Eleven quantum particles joined as two 5-cliques linked through 1 particle: bounds from springs

Eleven distinguishable particles of mass 1 move in the three-dimensional continuum at zero total momentum. They are bonded along 1–2, 1–3, 1–4, 1–5, 2–3, 2–4, 2–5, 3–4, 3–5, 4–5, 5–11, 6–7, 6–8, 6–9, 6–10, 6–11, 7–8, 7–9, 7–10, 8–9, 8–10, 9–10, and H = Σpᵢ²/2mᵢ + Σ_bonds v(r), with ħ = 1. Bound the ground-state energy E for v = √r and v = r.

Bounds are rounded outwards (lower ones down, upper ones up), and the constants in their formulas in the safe direction. Percentages come from the printed numbers.

If the kinetic energy is at least Σap², with each p conjugate to its bond, then E is at least the sum of the lowest levels e(a) of ap² + v. The naive split divides each particle's 1/2m equally among its bonds. Any springs kr²/2 on the bonds give a split that wastes nothing: if their ground state has ⟨r²⟩ = (3/2)D on a bond, then a = kD²/2 and p = Σₗ⟨rₗ·r⟩pₗ/⟨r²⟩ (optimized Hall–Post). In the tables D, a and e are rounded down in turn, and sums count each bond of a row. For k = 1 the normal modes' z = ω² solve (z − 5)⁶(z² − 6z + 1)(z² − 8z + 11) = 0, and are 0.172, 1.76, 5, 5, 5, 5, 5, 5, 5.83, 6.24, so Σω = ΣD ≈ 20.07.
bonds | naive a | D | a
1–2, 1–3, 1–4, 2–3, 2–4, 3–4, 7–8, 7–9, 7–10, 8–9, 8–10, 9–10 | 1/8 + 1/8 = 1/4 | 0.894427 | 0.399999
1–5, 2–5, 3–5, 4–5, 6–7, 6–8, 6–9, 6–10 | 1/8 + 1/10 = 9/40 | 0.872335 | 0.380484
5–11, 6–11 | 1/10 + 1/4 = 7/20 | 1.179181 | 0.695233

For v = √r, scaling gives e(a) ≥ 1.83339 a^(1/5). The best springs obey k ∝ 1/D^(3/4), solved by iteration (0.1 s) and rounded.
bond | naive e | e at k = 1 | tuned k | D | a | e
1–2 (×12) | 1.389 | 1.52639 | 0.98 | 0.90166 | 0.39836 | 1.52514
1–5 (×8) | 1.360 | 1.51120 | 1 | 0.87970 | 0.38693 | 1.51628
5–11 (×2) | 1.486 | 1.70482 | 0.72 | 1.36590 | 0.67164 | 1.69309
Summing over bonds gives E ≥ 30.520 (naive), 33.81592 (k = 1) and 33.81810 (tuned k). Parabolas α + 0.237 kr²/2 that touch v lie above it, so envelope theory gives Σα + (3/2)Σω ≤ 21.463 + 29.413 × √0.237, and E ≤ 35.783. A Gaussian with variances sD has ⟨H⟩ ≤ 7.3531/s + 26.643 s^(1/4), so E ≤ 33.970 at s = 1.08. Write it as exp(−ρ²/4s). Any function of this hyperradius ρ sees at most −0.98042∇² + 11.456 √ρ in 30 dimensions, the operator that reproduces those terms, so E ≤ 33.950.
Thus 33.81810 ≤ E ≤ 33.950. Relative to the best upper bound, the three splits fall short by 10%, 0.39% and 0.39%, and the envelope misses by 5.4%. Tuning the springs closes 2% of the gap left at k = 1.

For v = r, scaling gives e(a) ≥ 2.3381 a^(1/3). The best springs obey k ∝ 1/√D, solved by iteration (0.1 s) and rounded.
bond | naive e | e at k = 1 | tuned k | D | a | e
1–2 (×12) | 1.472 | 1.722725 | 0.99 | 0.898026 | 0.399193 | 1.721567
1–5 (×8) | 1.422 | 1.694241 | 1 | 0.876431 | 0.384065 | 1.699539
5–11 (×2) | 1.647 | 2.071285 | 0.83 | 1.281695 | 0.681737 | 2.057794
Summing over bonds gives E ≥ 32.334 (naive), 38.369198 (k = 1) and 38.370704 (tuned k). Parabolas α + 0.832 kr²/2 that touch v lie above it, so envelope theory gives Σα + (3/2)Σω ≤ 13.541 + 29.712 × √0.832, and E ≤ 40.643. A Gaussian with variances sD has ⟨H⟩ ≤ 7.4279/s + 33.712 √s, so E ≤ 38.481 at s = 0.579. Functions of its hyperradius see at most −0.99039∇² + 6.2065 ρ in 30 dimensions, so E ≤ 38.467.
Thus 38.370704 ≤ E ≤ 38.467. Relative to the best upper bound, the three splits fall short by 16%, 0.25% and 0.25%, and the envelope misses by 5.7%. Tuning the springs closes 2% of the gap left at k = 1.